Temple's bound for an excited level of H₇⁶⁺ as a piece of the square lattice

Nuclei 1–7, each of charge 1, are fixed in the xy plane at (0,2), (1,0), (1,1), (1,2), (1,3), (2,2) and (3,2), in units of 1.5. An electron in ℝ³, at distances r₁, …, r₇ from them, has H = −½Δ − 1/r₁ − … − 1/r₇ in atomic units. We enclose the lowest level E that transforms like x+y under C₂v, about the centroid, from a trial function's mean ⟨H⟩ and variance σ².

Bounds are rounded outwards (lower ones down, upper ones up), and gaps come from the printed numbers. Each basis's ⟨H⟩ and Eckart's numerator are rounded up, and ρ and Eckart's denominator down.

The point group C₂v makes the sites within {1,5}, {2,7} and {3,6} equivalent. The distances, which the sums use unrounded, are
site | to 1 | to 2 | to 3 | to 4 | to 5 | to 6 | to 7 | others' charge/distance, summed
1 | 0 | 3.35 | 2.12 | 1.5 | 2.12 | 3 | 4.5 | 2.46
2 | 3.35 | 0 | 1.5 | 3 | 4.5 | 3.35 | 4.24 | 2.05
3 | 2.12 | 1.5 | 0 | 1.5 | 3 | 2.12 | 3.35 | 2.91
4 | 1.5 | 3 | 1.5 | 0 | 1.5 | 1.5 | 3 | 3.33

All trial functions below have E's symmetry. If ρ is at most the next level of that symmetry, then ⟨(H−E)(H−ρ)⟩ ≥ 0, so E ≥ ⟨H⟩ − σ²/(ρ − ⟨H⟩) once ⟨H⟩ < ρ. Birman–Schwinger with N Sturmian shells on each of the 7 sites and a bounded tail certifies these floors under the first three such levels:
N | lowest | second | third | time
2 | −4.66 | −4.51 | −4.41 | 50 ms
4 | −3.23 | −2.82 | −2.49 | 60 ms
6 | −3.08 | −2.54 | −2.07 | 0.1 s
8 | −3.06 | −2.50 | −1.99 | 0.3 s
12 | −3.046 | −2.476 | −1.959 | 3.7 s
So take ρ = −2.48.

As a first trial function u, add up
3e^(−1.2rᵢ²) + e^(−8rᵢ²) for i = 1, and its negative for i = 5;
−e^(−0.25rᵢ²) + 3e^(−1.2rᵢ²) + 2e^(−8rᵢ²) for i = 2, and its negative for i = 7;
6e^(−0.25rᵢ²) + 10e^(−1.2rᵢ²) + 3e^(−8rᵢ²) for i = 3, and its negative for i = 6.
With T = −½Δ and V = T − H, normalized u has ⟨T⟩ = 1.111, ⟨V⟩ = 4.108, ‖Tu‖² = 2.791, 2⟨Tu,Vu⟩ = 12.222 and ⟨V²⟩ = 18.911. So ⟨H⟩ is in [−2.998, −2.997] and σ² = ‖Hu‖² − ⟨H⟩² ≈ 2.791 − 12.222 + 18.911 − 8.984, from unrounded integrals, is at most 0.496, which gives E ≥ −2.998 − 0.496/0.517 ≥ −3.96.

Now give each site Gaussians with exponents 0.025×2.5ʲ, j = 0–32 for s, 0–16 for p, 0–7 for d and 2–5 for f, and keep their combinations of that symmetry; the interval integrals take 68 s. Temple uses the Ritz vector, and Lehmann's bound is Temple's maximized over the basis, which grows in j or in angular momentum, whichever gives the smaller σ². The split is the percentage of σ² within 0.08 of a site, from 0.08 to 0.8, and beyond 0.8 (uncertified).
basis | size | ⟨H⟩ | σ² ≤ | split | Temple | Lehmann | its gap/(−E)
s, j≤4 | 15 | −2.986 | 0.707 | 39/52/9 | −4.39 | −4.22 | 41%
s, j≤7 | 24 | −3.016 | 0.354 | 72/19/9 | −3.68 | −3.60 | 19%
s, j≤11 | 36 | −3.017 | 0.124 | 43/31/26 | −3.25 | −3.21 | 6.3%
sp, j≤11 | 120 | −3.0416 | 0.0538 | 92/4/4 | −3.138 | −3.132 | 3.0%
sp, j≤16 | 170 | −3.0416 | 0.00923 | 56/22/22 | −3.059 | −3.058 | 0.54%
sp, j≤21 | 185 | −3.04166 | 0.00466 | 13/43/44 | −3.0500 | −3.0491 | 0.24%
spd, j≤21 | 265 | −3.04218 | 0.000729 | 72/11/17 | −3.0435 | −3.0435 | 0.043%
spd, j≤26 | 280 | −3.042183 | 0.000261 | 22/32/46 | −3.04265 | −3.04261 | 0.014%
spdf, j≤26 | 336 | −3.042199 | 7.02×10⁻⁵ | 78/10/12 | −3.04233 | −3.04232 | 0.0040%
spdf, j≤32 | 354 | −3.0421992 | 2.07×10⁻⁵ | 23/34/43 | −3.042237 | −3.042230 | 0.0010%
In the last row Temple's bound is 2.07×10⁻⁵/0.562 ≈ 3.7×10⁻⁵ under ⟨H⟩, and beats the Sturmian floor −3.046.

Raising the top exponent from 596 to 58208 divides σ² by 5.8 and lifts Temple's bound by 0.079, while the unrounded ⟨H⟩ moves by 3×10⁻⁶. A missing cusp costs variance in proportion to (charge × ψ)² at the site. The best ψ has |ψ| = 0.20 at {1,5}, |ψ| = 0.21 at {2,7}, |ψ| = 0.51 at {3,6} and |ψ| < 0.0001 at {4}, which, counting every site, predicts shares of 12%, 13%, 75% and <1% (rounded to total 100%); within 0.08 of the sites, the row sp, j≤11 has 11%, 12%, 77% and <1%.

Leaving out some of the 354 functions moves the two unrounded bounds as follows:
left out | ⟨H⟩ rises by | Lehmann falls by
j>11 | 3.1×10⁻⁶ | 0.083
exponents up to 0.0625 | 2.5×10⁻⁷ | 1.2×10⁻⁶
p | 0.00059 | 0.011
d | 0.00014 | 0.0019
f | 1.6×10⁻⁵ | 0.00029
those on {1,5} | 0.0043 | 0.0028
those on {2,7} | 0.0043 | 0.0064
those on {3,6} | 0.029 | 0.15
those on {4} | 0.00025 | 0.0053

The second level's floor from N = 2, −4.51, is under E itself and can't serve as ρ. With ρ = −2.82 from N = 4, Temple's last gap would be 9.3×10⁻⁵ in place of 3.7×10⁻⁵. Lehmann's method with two levels under ρ = −1.96 gives E ≥ −3.042215. Its floor for the second level of this symmetry, with the second Ritz value, puts that level in [−2.468815, −2.468788], which is [0.573384, 0.573427] above E. By Eckart's inequality, at most (⟨H⟩ − E)/(ρ − E) ≤ 1.6×10⁻⁵/0.562 ≤ 2.9×10⁻⁵ of the last Ritz vector's squared norm lies outside the true state. Altogether −3.042215 ≤ E ≤ −3.0421992.